Weighted Anderson clusters for the spin-½ Heisenberg chain with bond pattern J, J, J′, J′

Each cell n ∈ ℤ has spins aₙ, bₙ, cₙ and dₙ of length ½ (ħ = 1), and

H = Σₙ [aₙ·bₙ + bₙ·cₙ − cₙ·dₙ − dₙ·aₙ₊₁].

Bound the ground-state energy per cell, e, by sharing each coupling among its copies in a finite cluster, equally and then optimally.

Gaps and percentage ranges come from the printed, rounded bounds, and the ranges are rounded outwards (lower ends down, upper ends up).

If the translates of K add up to H, then e is at least K's lowest level. All bounds are verified and rounded outwards. On the consecutive sites d₁, a₂, b₂, c₂, d₂ (written d₁…d₂), equal shares give

K = a₂·b₂ + b₂·c₂ − c₂·d₂ − d₁·a₂.

For total spin 3/2, with d₁ + a₂, d₁ + a₂ + b₂ and d₁ + a₂ + b₂ + c₂ of lengths (0, ½, 1), (1, ½, 1), (1, 3/2, 1) or (1, 3/2, 2), the matrix is [[3/4, √3/4, 0, 0], [√3/4, −13/12, √2/3, 0], [0, √2/3, −7/24, −√15/8], [0, 0, −√15/8, 5/8]]. The sectors of K begin at −1.207 for total spin ½ (5 multiplets), −(1 + √21)/4 ≈ −1.39564 for 3/2 (4) and 0 for 5/2 (1). So e ≥ −1.3957.

On a₁…d₂, equal shares give

K = (1/2) (a₁·b₁ + a₂·b₂ + b₁·c₁ + b₂·c₂) − (1/2) (c₁·d₁ + c₂·d₂) − d₁·a₂.

The sectors of K begin at −1.221 for total spin 0 (14 multiplets), −1.336 for 1 (28), −1.4093 for 2 (20), −0.726 for 3 (7) and 0 for 4 (1). So e ≥ −1.410.

The lowest multiplet has ⟨a₁·b₁⟩ = −0.57 and ⟨a₂·b₂⟩ = −0.43; ⟨b₁·c₁⟩ = −0.41 and ⟨b₂·c₂⟩ = −0.51. To first order, moving part of a positive coupling to a copy with a higher mean raises the level, though the joint optimum need not follow this for every copy. Optimizing and rounding gives

K = 0.045 a₁·b₁ + 0.955 a₂·b₂ + 0.07 b₁·c₁ + 0.93 b₂·c₂ − 0.13 c₁·d₁ − 0.87 c₂·d₂ − d₁·a₂.

The sectors of K begin at −1.258 for total spin 0, −1.375 for 1, −1.39523 for 2, −1.315 for 3 and 0 for 4. So e ≥ −1.3953.

Matrix-product states of bond dimension χ give e ≤ −1.3903 (χ = 2), −1.39166 (χ = 4) and −1.39167 (χ = 8 to 48). For 13 of the 36 clusters tried, picked by their results, the table has the lower bound with equal shares, that level's total spin, and the bound with optimized shares. A gap is the distance to −1.39167 as a fraction of |e| ≈ 1.39167.

cluster | spins | states | equal shares | total spin | gap | optimized | gap | time
d₁…d₂ | 5 | 32 | −1.3957 | 3/2 | 0.29% | −1.3957 | 0.29% | 0.01 s
c₁…d₂ | 6 | 64 | −1.415 | 2 | 1.7% | −1.3957 | 0.29% | 0.01 s
c₁…a₃ | 7 | 128 | −1.435 | 5/2 | 3.1% | −1.3957 | 0.29% | 0.02 s
a₁…d₂ | 8 | 256 | −1.410 | 2 | 1.3% | −1.3953 | 0.26% | 0.05 s
a₁…a₃ | 9 | 512 | −1.421 | 5/2 | 2.1% | −1.3953 | 0.26% | 0.08 s
b₁…b₃ | 9 | 512 | −1.554 | 3/2 | 12% | −1.3957 | 0.29% | 0.06 s
c₁…c₃ | 9 | 512 | −1.421 | 5/2 | 2.1% | −1.3953 | 0.26% | 0.07 s
d₁…d₃ | 9 | 512 | −1.3937 | 5/2 | 0.15% | −1.3934 | 0.12% | 0.06 s
c₁…d₃ | 10 | 1024 | −1.406 | 3 | 1.0% | −1.3934 | 0.12% | 0.1 s
c₁…a₄ | 11 | 2048 | −1.419 | 7/2 | 2.0% | −1.3934 | 0.12% | 0.2 s
a₁…d₃ | 12 | 4096 | −1.402 | 3 | 0.74% | −1.3932 | 0.11% | 0.4 s
d₁…d₄ | 13 | 8192 | −1.3930 | 7/2 | 0.096% | −1.39260 | 0.067% | 0.4 s
c₁…d₄ | 14 | 16384 | −1.402 | 4 | 0.74% | −1.39260 | 0.067% | 5 s

So −1.39260 ≤ e ≤ −1.39167. The lower bound comes from the row d₁…d₄, by a separate certificate that is not printed. The cluster b₁…b₃, which cuts a₁·b₁ on the left and b₃·c₃ on the right, leaves an optimized gap of 0.00403, which is 2.3 times the 0.00173 of d₁…d₃, which cuts c₁·d₁ on the left and d₃·a₄ on the right. On d₁…d₃ optimizing gains 0.0003. With the rest kept equal, reweighting aₙ·bₙ and bₙ·cₙ alone recovers 2% of the unrounded gain; cₙ·dₙ and dₙ·aₙ₊₁ alone, 35% (separate gains need not add up).

On d₁…d₄, the rounded shares below, listed from left to right, prove e ≥ −1.39267. This cluster's −1.39260 in the table above uses the shares before rounding. At the optimum, some state of the lowest level gives all copies of a term one mean. The means are uncertified.

term | copies' means at equal shares | new shares | common mean at the optimum | trial state
aₙ·bₙ | −0.48, −0.48, −0.48 | 0.24, 0.5, 0.26 | −0.481 | −0.482
bₙ·cₙ | −0.48, −0.48, −0.48 | 0.26, 0.49, 0.25 | −0.481 | −0.482
cₙ·dₙ | 0.21, 0.21, 0.22 | −0.3, −0.49, −0.21 | 0.215 | 0.214
dₙ·aₙ₊₁ | 0.22, 0.21, 0.21 | −0.21, −0.49, −0.3 | 0.215 | 0.214

The classical energy is −1, so fluctuations deepen it by 39.1 to 39.3%. Linear spin-wave theory gives −1.3351, above [−1.39260, −1.39167].

With coupling J on cₙ·dₙ and dₙ·aₙ₊₁, the cluster a₁…d₂ has these rounded best shares. The upper bounds use χ ≤ 16.

J | equal-share bound | shares of aₙ·bₙ | bₙ·cₙ | cₙ·dₙ | e ≥ | e ≤
−0.25 | −1.0909 | 0, 1 | 0, 1 | 0, −0.25 | −1.08853 | −1.08838
−0.5 | −1.1918 | 0, 1 | 0, 1 | 0, −0.5 | −1.18542 | −1.18457
−1.5 | −1.639 | 0.05, 0.95 | 0.1, 0.9 | −0.3, −1.2 | −1.6181 | −1.6108
−2 | −1.874 | 0.1, 0.9 | 0.2, 0.8 | −0.6, −1.4 | −1.849 | −1.837